24 free fermions in a polyomino of 15 squares

· A B · · ·
· C D E F G
· H I J K L
M N O · · ·

A to O are unit squares. Spinless fermions fill the lowest 24 levels λₙ of the continuum −∇² in their union, which has hard walls. Bound each level and the total energy. How sharp is Yang's inequality?

Bounds are rounded outwards (lower ones down, upper ones up). Gaps and percentages come from the printed bounds.

With area 15, the Li–Yau bound on the sum is 2π×24²/15 ≥ 241.2. Cutting the region into rectangles, and freeing each side that isn't entirely wall, lowers every level. A rectangle's levels are π² times the sum of (half-waves/length)² along x and y:

piece | size | hard on | levels/π²
ABCDHI | 2×3 | left, top | (1/4)² + (1/6)² = 13/144; (1/4)² + (1/2)² = 5/16; (3/4)² + (1/6)² = 85/144; (1/4)² + (5/6)² = 109/144; (3/4)² + (1/2)² = 13/16; (3/4)² + (5/6)² = 181/144; (1/4)² + (7/6)² = 205/144; (5/4)² + (1/6)² = 229/144; (5/4)² + (1/2)² = 29/16; (3/4)² + (7/6)² = 277/144; (5/4)² + (5/6)² = 325/144; (1/4)² + (3/2)² = 37/16; too high: (3/4)² + (3/2)² = 45/16
EFGJKL | 3×2 | right, bottom, top | (1/6)² + (1/2)² = 5/18; (1/2)² + (1/2)² = 1/2; (5/6)² + (1/2)² = 17/18; (1/6)² + 1 = 37/36; (1/2)² + 1 = 5/4; (7/6)² + (1/2)² = 29/18; (5/6)² + 1 = 61/36; (1/6)² + (3/2)² = 41/18; too high: (7/6)² + 1 = 85/36
MNO | 3×1 | left, right, bottom | (1/3)² + (1/2)² = 13/36; (2/3)² + (1/2)² = 25/36; 1 + (1/2)² = 5/4; (4/3)² + (1/2)² = 73/36; too high: (1/3)² + (3/2)² = 85/36

Hard partitions raise every level:

piece | size | levels/π²
ABCDHINO | 2×4 | (1/2)² + (1/4)² = 5/16; (1/2)² + (1/2)² = 1/2; (1/2)² + (3/4)² = 13/16; 1 + (1/4)² = 17/16; (1/2)² + 1 = 5/4; 1 + (1/2)² = 5/4; 1 + (3/4)² = 25/16; (1/2)² + (5/4)² = 29/16; 1 + 1 = 2; (3/2)² + (1/4)² = 37/16; (1/2)² + (3/2)² = 5/2; (3/2)² + (1/2)² = 5/2; 1 + (5/4)² = 41/16; too high: (3/2)² + (3/4)² = 45/16
EFGJKL | 3×2 | (1/3)² + (1/2)² = 13/36; (2/3)² + (1/2)² = 25/36; (1/3)² + 1 = 10/9; 1 + (1/2)² = 5/4; (2/3)² + 1 = 13/9; 1 + 1 = 2; (4/3)² + (1/2)² = 73/36; (1/3)² + (3/2)² = 85/36; (2/3)² + (3/2)² = 97/36; (4/3)² + 1 = 25/9; too high: (5/3)² + (1/2)² = 109/36
M | 1×1 | 1 + 1 = 2; too high: 1 + 2² = 5

Crouzeix–Raviart levels μₙ on triangles of diameter at most h give 1/λₙ ≤ 1/μₙ + (0.1893h)² (Liu). This proves λ₂₆ ≥ 27.4, which lets the Lehmann–Goerisch method turn 25 piecewise polynomial Ritz functions into lower bounds. Level by level, there are four lower bounds and two upper ones:

n | ≥ cut | ≥ enclosing 6×4 box | ≥ Liu | ≥ Lehmann | ≤ Ritz | ≤ partitioned
1 | 0.89 | 0.89 | 2.11 | 2.12536 | 2.12538 | 3.09
2 | 2.74 | 1.71 | 3.43 | 3.43632 | 3.43633 | 3.57
3 | 3.08 | 2.74 | 4.57 | 4.59580 | 4.59582 | 4.94
4 | 3.56 | 3.08 | 5.35 | 5.37341 | 5.37342 | 6.86
5 | 4.93 | 3.56 | 7.50 | 7.52825 | 7.52826 | 8.02
6 | 5.82 | 4.93 | 8.42 | 8.46785 | 8.46787 | 10.49
7 | 6.85 | 5.00 | 9.52 | 9.59693 | 9.59696 | 10.97
8 | 7.47 | 5.82 | 10.75 | 10.82131 | 10.82133 | 12.34
9 | 8.01 | 6.64 | 11.30 | 11.36519 | 11.36520 | 12.34
10 | 9.32 | 6.85 | 12.23 | 12.30327 | 12.30328 | 12.34
11 | 10.14 | 7.47 | 12.51 | 12.59507 | 12.59509 | 14.26
12 | 12.33 | 8.01 | 13.81 | 13.88664 | 13.88665 | 15.43
13 | 12.33 | 9.32 | 15.29 | 15.39215 | 15.39218 | 17.89
14 | 12.40 | 9.93 | 16.58 | 16.70787 | 16.70790 | 19.74
15 | 14.05 | 10.14 | 17.01 | 17.12687 | 17.12690 | 19.74
16 | 15.69 | 10.48 | 17.45 | 17.60024 | 17.60028 | 19.74
17 | 15.90 | 10.96 | 19.60 | 19.73920 | 19.73921 | 20.02
18 | 16.72 | 12.33 | 20.79 | 21.01642 | 21.01652 | 22.83
19 | 17.88 | 12.33 | 22.07 | 22.30172 | 22.30188 | 23.31
20 | 18.98 | 12.40 | 22.16 | 22.40156 | 22.40172 | 24.68
21 | 20.01 | 14.05 | 23.22 | 23.47059 | 23.47077 | 24.68
22 | 22.27 | 14.25 | 24.08 | 24.36359 | 24.36393 | 25.30
23 | 22.48 | 15.42 | 24.60 | 24.86058 | 24.86116 | 26.60
24 | 22.82 | 15.69 | 25.53 | 25.80986 | 25.81096 | 27.42

Below, bracketing sums the cut and partitioned columns, and the finer Liu row and the last row sum theirs. The other rows are separate runs. Rows with a polynomial degree use Lehmann–Goerisch and Ritz, on meshes that are plain or graded towards the re-entrant corners. Liu's totals are compared with the last upper bound.

method | size | total ≥ | total ≤ | gap/upper | time
bracketing | 3 and 3 pieces | 286 | 387 | 26% | –
Liu, h = 0.35 | 680 edges | 314.0 | – | 11% | 70 ms
Liu, h = 0.088 | 11360 edges | 349.8 | – | 0.88% | 1.7 s
degree 2 | 201 functions | no bound, as Ritz value 25 is 27.57 | 365.3 | – | 10 ms
degree 3 | 481 functions | 348.4 | 353.6 | 1.5% | 50 ms
degree 3, graded | 787 functions | 350.2 | 353.3 | 0.88% | 70 ms
degree 5, graded | 3141 functions | 352.8860 | 352.8890 | 0.00085% | 0.2 s

In the plane, Yang's second inequality limits each level to three times the mean of those before it. For n = 2 to 24, the Ritz values make that at most 6.38, 8.35, 10.2, 11.7, 13.9, 15.8, 17.7, 19.5, 21.2, 22.7, 24.1, 25.6, 27.2, 28.8, 30.3, 31.7, 33.3, 35.0, 36.7, 38.2, 39.7, 41.3, 42.7. It comes closest at n = 5, where Lehmann's bound is 64% of the limit.